Power iteration with two-sided bounds for the spin-1 XXZ model on a triangle with a tail

The bonds ⟨ij⟩ are 1–2, 1–3, 2–3, 3–4. H = Σ J [Δ SᵢᶻSⱼᶻ − SᵢˣSⱼˣ − SᵢʸSⱼʸ], in the sector whose total Sᶻ is N below its maximum. Enclose the lowest eigenvalue E₀ for
  (a) N = 4; J = 2; Δ = −1/2
  (b) N = 4; J = 2; Δ = 1/2
  (c) N = 4; J = 2; Δ = −2

Bounds are rounded outwards (lower ones down, upper ones up). Percentages come from the rounded numbers as printed.

(a) Label each site by its number m of steps down from Sᶻ = 1, and write each coefficient as ψ times the root of the product of the binomial coefficients C(2, m). No off-diagonal element is positive, so by Perron–Frobenius some ground state is nonnegative and has every symmetry. Up to the site permutation (1 2), and flipping all spins, the amplitudes (with their weights) are ψ₁ on 2200 (2), ψ₂ on 2110 (16), ψ₃ on 2101 (16), ψ₄ on 2020 (4), ψ₅ on 2011 (8), ψ₆ on 1120 (8), ψ₇ on 1111 (16). The weight w counts the configurations that share an amplitude, times that product. H is symmetric for the squared norm Σ wψ², and ⟨H⟩ = Σ wψ(Hψ)/Σ wψ². On the amplitudes, H acts as
  (Hψ)₁ = −8ψ₂
  (Hψ)₂ = −ψ₁ − 2ψ₂ − 2ψ₃ − ψ₄ − 2ψ₆
  (Hψ)₃ = −2ψ₂ − ψ₃ − 2ψ₅ − 4ψ₇
  (Hψ)₄ = −4ψ₂ + 2ψ₄ − 4ψ₅ − 4ψ₆
  (Hψ)₅ = −4ψ₃ − 2ψ₄ + ψ₅ − 4ψ₇
  (Hψ)₆ = −4ψ₂ − 2ψ₄ + ψ₆ − 4ψ₇
  (Hψ)₇ = −4ψ₃ − 2ψ₅ − 2ψ₆

For any positive ψ, E₀ lies between the least and the greatest ratio Hψ/ψ (Collatz–Wielandt), taken entry by entry. A well-chosen constant minus H amplifies the ground state. Apply 3 − H repeatedly, removing common factors. Each row gives valid bounds, rounded outwards, with the first entry that sets each, and the best are kept:
ψ | Hψ | least ratio | greatest ratio
(1, 1, 1, 1, 1, 1, 1) | (−8, −8, −9, −10, −9, −9, −8) | −10.0000 (ψ₄) | −8.0000 (ψ₁)
(11, 11, 12, 13, 12, 12, 11) | (−88, −94, −102, −114, −106, −102, −96) | −8.8334 (ψ₅) | −8.0000 (ψ₁)
(121, 127, 138, 153, 142, 138, 129) | (−1016, −1080, −1192, −1322, −1232, −1192, −1112) | −8.6761 (ψ₅) | −8.3966 (ψ₁)
The last ψ has ⟨H⟩ = (−245872 − 2194560 − 2631936 − 809064 − 1399552 − 1315968 − 2295168)/(29282 + 258064 + 304704 + 93636 + 161312 + 152352 + 266256) ≤ −8.6062.

Hence −8.6761 ≤ E₀ ≤ −8.6062, a gap of 0.81% of the trial energy's depth below the best unsymmetrized configuration (at 0). Numerically (uncertified) E₀ ≈ −8.6071, so the lower bound has 99% of the slack.

(b) Now
  (Hψ)₁ = −8ψ₂
  (Hψ)₂ = −ψ₁ − 2ψ₂ − 2ψ₃ − ψ₄ − 2ψ₆
  (Hψ)₃ = −2ψ₂ − 3ψ₃ − 2ψ₅ − 4ψ₇
  (Hψ)₄ = −4ψ₂ − 2ψ₄ − 4ψ₅ − 4ψ₆
  (Hψ)₅ = −4ψ₃ − 2ψ₄ − ψ₅ − 4ψ₇
  (Hψ)₆ = −4ψ₂ − 2ψ₄ − ψ₆ − 4ψ₇
  (Hψ)₇ = −4ψ₃ − 2ψ₅ − 2ψ₆

Apply 1 − H repeatedly:
ψ | Hψ | least ratio | greatest ratio
(1, 1, 1, 1, 1, 1, 1) | (−8, −8, −11, −14, −11, −11, −8) | −14.0000 (ψ₄) | −8.0000 (ψ₁)
(3, 3, 4, 5, 4, 4, 3) | (−24, −30, −38, −54, −42, −38, −32) | −10.8000 (ψ₄) | −8.0000 (ψ₁)
(27, 33, 42, 59, 46, 42, 35) | (−264, −320, −424, −602, −472, −432, −344) | −10.2858 (ψ₆) | −9.6969 (ψ₂)
(291, 353, 466, 661, 518, 474, 379) | (−2824, −3538, −4656, −6702, −5220, −4724, −3848) | −10.1531 (ψ₇) | −9.7044 (ψ₁)
The last ψ has ⟨H⟩ = −136940776/13627542 ≤ −10.0488.

Hence −10.1531 ≤ E₀ ≤ −10.0488, a gap of 1.3% of the trial energy's depth below the best unsymmetrized configuration (at −2). Numerically E₀ ≈ −10.0495, so the lower bound has over 99% of the slack.

(c) Now
  (Hψ)₁ = −8ψ₂
  (Hψ)₂ = −ψ₁ − 2ψ₂ − 2ψ₃ − ψ₄ − 2ψ₆
  (Hψ)₃ = −2ψ₂ + 2ψ₃ − 2ψ₅ − 4ψ₇
  (Hψ)₄ = −4ψ₂ + 8ψ₄ − 4ψ₅ − 4ψ₆
  (Hψ)₅ = −4ψ₃ − 2ψ₄ + 4ψ₅ − 4ψ₇
  (Hψ)₆ = −4ψ₂ − 2ψ₄ + 4ψ₆ − 4ψ₇
  (Hψ)₇ = −4ψ₃ − 2ψ₅ − 2ψ₆

Apply 5 − H repeatedly:
ψ | Hψ | least ratio | greatest ratio
(1, 1, 1, 1, 1, 1, 1) | (−8, −8, −6, −4, −6, −6, −8) | −8.0000 (ψ₁) | −4.0000 (ψ₄)
(13, 13, 11, 9, 11, 11, 13) | (−104, −92, −78, −68, −70, −78, −88) | −8.0000 (ψ₁) | −6.3636 (ψ₅)
(169, 157, 133, 113, 125, 133, 153) | (−1256, −1128, −910, −756, −870, −934, −1048) | −7.4320 (ψ₁) | −6.6902 (ψ₄)
The last ψ has ⟨H⟩ = (−424528 − 2833536 − 1936480 − 341712 − 870000 − 993776 − 2565504)/(57122 + 394384 + 283024 + 51076 + 125000 + 141512 + 374544) ≤ −6.9852.

Hence −7.4320 ≤ E₀ ≤ −6.9852, a gap of 6.4% of the trial energy's depth below the best unsymmetrized configuration (at 0). Numerically E₀ ≈ −6.9930, so the lower bound has 98% of the slack.